Model of an ion on its first red and second blue sidebands: bounds on ⟨a†a⟩

A doublet (σz = ±1, σ₊ = σ₋† = |↑⟩⟨↓|) couples to an untruncated oscillator a. In units of a's quantum,
H = a†a + 1.5σz + 0.4(aσ₊ + a†σ₋) + 0.25(a†²σ₊ + a²σ₋).
Enclose ⟨a†a⟩ in the lowest of the states that H connects to |0,↓⟩ (no quanta).

Bounds are rounded outwards (lower ones down, upper ones up), and pivots are rounded down. Widths come from the printed numbers.

aσ₊ annihilates |0,↓⟩, and a†²σ₊ and a†σ₋ alternately generate |0,↓⟩, |2,↑⟩, |3,↓⟩, |5,↑⟩, |6,↓⟩, …. In this chain d(n) = ⟨n|H|n⟩ and β(n) = ⟨n−1|H|n⟩², counting sites from 0.
|3j,↓⟩: d(2j) = 3j − 1.5, β(2j) = 0.16(3j).
|3j+2,↑⟩: d(2j+1) = (3j+2) + 1.5 = 3j + 3.5, β(2j+1) = 0.0625(3j+2)(3j+1).
Thus d = −1.5, 3.5, 1.5, 6.5, 4.5, 9.5, 7.5, 12.5, … and β = 0, 0.125, 0.48, 1.25, 0.96, 3.5, 1.44, 6.875, ….

The lowest state is a trial state for H + εa†a, whose lowest level therefore obeys E(ε) ≤ E(0) + ε⟨a†a⟩. So E(0) is needed from above, and E(±ε) from below. The state ψ = (200, −15, 4) has Σψ² = 40241 and Σdψ² = −60000 + 787.5 + 24 = −59188.5, and the links subtract 2(3000√0.125 + 60√0.48) ≥ 2204.4, so ⟨H⟩ ≤ (−59188.5 − 2204.4)/40241 ≤ −1.5256. Its own value of a†a, (450 + 48)/40241 ≈ 0.0124, is no bound.

For ε = 0.05, d(2j) = 3.15j − 1.5 and d(2j+1) = 3.15j + 3.6. For any weight q > 0, a link can lower the energy by at most qψ(n)² + (β/q)ψ(n−1)², by a completed square. So H ≥ diag R, with R(n) = d(n) − q(n) − β(n+1)/q(n+1) and q(0) = 0. The weights q(2j) = 0.625(3j) and q(2j+1) = 0.625(3j+2) give
R(2j) = 3.15j − 1.5 − 0.625(3j) − 0.1(3j+1) = 0.975j − 1.6,
R(2j+1) = 3.15j + 3.6 − 0.625(3j+2) − 0.256 = 1.275j + 2.094.
Beyond site 3, R(n) ≥ R(4) = 0.35 ≥ x = −1.5253, so there the pivots of H − x, eliminated inwards by p(n) = d(n) − x − β(n+1)/p(n+1), are at least q(n). From q(4) = 3.75, rounding down:
p(3): 8.2753 − 0.96/3.75 → 8.0193
p(2): 3.1753 − 1.25/8.0193 → 3.0194
p(1): 5.1253 − 0.48/3.0194 → 4.9663
p(0): 0.0253 − 0.125/4.9663 → 0.0001
All are positive, so E(0.05) ≥ −1.5253.

For ε = −0.05, d(2j) = 2.85j − 1.5 and d(2j+1) = 2.85j + 3.4. The same q gives R(2j) = 0.675j − 1.6 and R(2j+1) = 0.975j + 1.894. Beyond site 3, R(n) ≥ R(4) = −0.25 ≥ x = −1.5265, and from q(4) = 3.75:
p(3): 7.7765 − 0.96/3.75 → 7.5205
p(2): 2.8765 − 1.25/7.5205 → 2.7102
p(1): 4.9265 − 0.48/2.7102 → 4.7493
p(0): 0.0265 − 0.125/4.7493 → 0.0001
So E(−0.05) ≥ −1.5265.

Hence ⟨a†a⟩ ≥ (−1.5253 + 1.5256)/0.05 = 0.006 and ⟨a†a⟩ ≤ (−1.5256 + 1.5265)/0.05 = 0.018. With more digits in the energies, and ⟨a†a⟩ ≈ 0.0115 as the scale:
last site kept | ε | lower | upper | width/⟨a†a⟩
1 | ±0.1 | −0.003 | 0.025 | 2.4
1 | ±0.01 | −0.13 | 0.15 | 24
1 | ±0.001 | −1.32 | 1.34 | 231
3 | ±0.1 | 0.0108 | 0.0122 | 0.12
3 | ±0.01 | 0.01127 | 0.01171 | 0.038
3 | ±0.001 | 0.0099 | 0.0131 | 0.28
6 | ±0.1 | 0.0109 | 0.0122 | 0.11
6 | ±0.01 | 0.01142 | 0.01155 | 0.011
6 | ±0.001 | 0.011481 | 0.011495 | 0.0012

The curvature −E″(0) ≈ 0.012 adds about 0.012|ε| to the width at small ε, while errors in the energies are divided by |ε|. From the row with last site 6 and ε = ±0.001, 0.011481 ≤ ⟨a†a⟩ ≤ 0.011495.